A two-electron quantum dot, between two solvable couplings

Two electrons in ℝ² have H = ½(p₁² + p₂² + r₁² + r₂²) + V in oscillator units, with V = 0.5/r at distance r. In effective atomic units that is ω = 4. E is the lowest level with relative angular momentum 0 (a singlet) and an unexcited centre of mass.

Bounds are rounded outwards (lower ones down, upper ones up), and λ's fraction of the way between the solvable couplings is rounded down. Relative errors come from the printed numbers.

Write the state as f(r) times the free exp(−r²/4). On f, H = 2 + K + V, and means ⟨…⟩ have the weight r exp(−r²/2). Here Krᵏ = k rᵏ − k² rᵏ⁻². With V = λ/r and ε = E − 2, f = Σcₖrᵏ needs k²cₖ = λcₖ₋₁ + (k − 2 − ε)cₖ₋₂, with c₀ = 1.

At λ = 0, f = 1 has ε = 0.

To end at degree 1 the series needs ε = 1, and then c₁ = λ and c₂ = −1/4 + (1/4)λ². The largest zero of c₂, λ² = 1, λ ≈ 1.00000, gives the nodeless ground state f ≈ 1 + r.

ε(λ) is concave, being a minimum of linear functions, and λ = 0.5 lies at least 0.50000 of the way from 0 to 1.00000, so ε ≥ 0.50000 ≥ 0.500. The two exact states, used as trial states, give the tangents 0.5 × 1.2533 ≤ 0.627 and 1 − 0.5 × 0.81840 ≤ 0.591, whose slopes are their means of 1/r. The chord can be rescaled. Give the first problem 0.55 of the relative kinetic energy and 0.315 of the trap, and the second the rest. They use 1.00000(0.45³ × 0.685)^¼ ≈ 0.4998 of λ, so ε ≥ 1√(0.55 × 0.315) + 2√(0.45 × 0.685) − 1 ≥ 0.5266.

At λ = 0.5 itself, take ε = 0.25, the best from a scan, and stop at degree 1, working with exact coefficients and rounding only for display:
f ≈ 1 + 0.5r
(K + V − 0.25)f ≈ 0.3750r.
Both are positive, so Barta gives ε ≥ 0.25.

⟨Krᵏ⟩ = 0 and ⟨r⟩ = μ = √(π/2) ≈ 1.253314 give ⟨r²⟩ = 2. So Barta's unrounded f has ⟨f²⟩ ≈ 2.7533, mean 0.25 + 0.3069003 and variance 0.0079619. The second level is 2 at λ = 0, and it rises with λ, so Temple subtracts 0.0079619/(2 − 0.5569003).

Against the estimate ε ≈ 0.55315106 from 14 powers:
method | ε | relative error
chord | ≥ 0.500 | 9.6%
rescaled chord | ≥ 0.5266 | 4.8%
series of degree 1 | ≥ 0.25 | 55%
Temple | ≥ 0.5513 | 0.33%
better tangent | ≤ 0.591 | 6.8%
mean of Barta's f | ≤ 0.5570 | 0.70%
Hence 2.5513 ≤ E ≤ 2.5570.